Ground-state bootstrap of coupled anharmonic modes

On the whole of ℝ², with ħ = 1, H = ½(p_x² + p_y²) + V and
  V = 2x² + 0.25x⁴ + 2y² + 0.25y⁴ − 0.5xy.
Bound the ground energy E₀ on both sides.

Bounds, including derived ones, are rounded outwards (lower ones down, upper ones up). Widths, growth factors and percentages come from the printed numbers, and keep two significant digits.

The ground state is invariant under (x, y) → (−x, −y) and (x, y) → (y, x). The partial derivatives of V are
  V_x = x³ + 4x − 0.5y
  V_y = y³ − 0.5x + 4y
Stationarity, ⟨[H, O]⟩ = 0, gives
  O = xp_x: ⟨p_x²⟩ = ⟨x⁴⟩ + 4⟨x²⟩ − 0.5⟨xy⟩
So E₀ = ⟨ε⟩, with ε = 0.75x⁴ + 0.75y⁴ + 4x² − xy + 4y².

Every state has ⟨O†O⟩ ≥ 0, and the ground state also has ⟨O†[H, O]⟩ ≥ 0, as O cannot lower its energy. For O = ∂_x + W, with a polynomial W, these are ⟨P⟩ ≥ 0 and ⟨N⟩ ≥ 0, where
  P = xV_x + W² − W_x, N = ½V_xx − 2WV_x + 0.5|∇W|², and likewise in the other variables.

From below:
  O = ∂_x + 2.1x − 0.12y: P₁ = x⁴ + 8.41x² − 1.004xy + 0.0144y² − 2.1
  O = ∂_y − 0.12x + 2.1y: P₂ = y⁴ + 0.0144x² − 1.004xy + 8.41y² − 2.1
  ε − 0.49P₁ − 0.49P₂ = 0.26x⁴ + 0.26y⁴ − 0.127956x² − 0.01608xy − 0.127956y² + 2.058
This equals 2.02 + vᵀGv, where the positive pivots of G's Gaussian elimination show that it is a sum of squares:
  v = (y², xy, x², 1), G = [0.26, 0, −0.02, −0.063978; 0, 0.04, 0, −0.00804; −0.02, 0, 0.26, −0.063978; −0.063978, −0.00804, −0.063978, 0.038], pivots ≈ 0.26, 0.040, 0.26, 0.0023
Hence E₀ ≥ 2.02.

From above:
  O = ∂_x + 2.2x: N₃ = −4.4x⁴ − 16.1x² + 2.2xy + 4.42
  O = ∂_y + 2.2y: N₄ = −4.4y⁴ + 2.2xy − 16.1y² + 4.42
  −ε − 0.24N₃ − 0.24N₄ = 0.306x⁴ + 0.306y⁴ − 0.136x² − 0.056xy − 0.136y² − 2.1216
This equals −2.168 + vᵀGv:
  v = (y², xy, x², 1), G = [0.306, 0, −0.05, −0.068; 0, 0.1, 0, −0.028; −0.05, 0, 0.306, −0.068; −0.068, −0.028, −0.068, 0.0464], pivots ≈ 0.31, 0.10, 0.30, 0.0024
Hence E₀ ≤ 2.168.

Give weight 1 to x and y and weight 2 to each momentum. Both conditions, for all O up to a total weight, and stationarity, for products of two such O, form a semidefinite program in the moments. Its least and greatest ⟨H⟩ bound E₀, and its duals are checked exactly. The width between the bounds is relative to the zero-point energy, E₀ − min V ≈ 2.08.

constraints | free moments | lower | upper | width | seconds
⟨V⟩ with position moments only | 5 | −0.0001 | none | — | 0.03
weight 2, without ⟨O†[H, O]⟩ ≥ 0 | 5 | 2.026 | none | — | 0.03
weight 2 (8 operators) | 5 | 2.026 | 2.149 | 0.059 | 0.06
weight 3 (16 operators) | 10 | 2.082257 | 2.0836 | 6.5×10⁻⁴ | 0.09
weight 4 (30 operators) | 16 | 2.08229388 | 2.0822960 | 1.0×10⁻⁶ | 0.1
weight 5 (50 operators) | 25 | 2.08229391 | 2.08229392 | 4.8×10⁻⁹ | 0.3

Trial states give E₀ ≤ 2.0854 (Hartree product) and E₀ ≤ 2.08229392 (44 oscillator states a variable). The bootstrap's upper bound passes the first at weight 3.

With constraints left out at weight 3, each bound's distance from the opposite end of the best interval, [2.08229391, 2.08229392], grows by the factor in brackets:

restriction | lower | upper
momenta appear in no product | 2.08194 (×9.6) | 2.147 (×50)
no O above weight 2 mixes variables | 2.082247 (×1.3) | 2.0837 (×1.1)
⟨O†O⟩ only without momenta | 1.21 (×24000) | 2.147 (×50)
⟨O†[H, O]⟩ ≥ 0 only to weight 2, stationarity kept | 2.026 (×1500) | 2.149 (×51)
⟨O†O⟩ only to weight 2 | 2.026 (×1500) | 2.149 (×51)

The same constraints bound other means. The further columns are uncertified.

mean of | certified at weight 3 | a loose optimum at weight 2, without ⟨O†[H, O]⟩ ≥ 0 | Hartree product state
x² | [0.23173, 0.23222] | 0.2440 | 0.23
xy | [0.01228, 0.01255] | 0.014 | 0 within 10⁻⁴
x⁴ | [0.1580, 0.1612] | 0.05953 | 0.16
p_x² | [1.0806, 1.0819] | 1.03 | 1.08

The loose optimum has ⟨x⁴⟩/⟨x²⟩² = 1.00, as if |x| took a single value, while the true ratio is in [2.929, 3.002]. The covariance of x and y is in [0.01228, 0.01255], so they are correlated. A Gaussian with variances 0.23 and 0.23 gives E₀ ≤ 2.08631, above the best upper bound by 0.19% of the zero-point energy.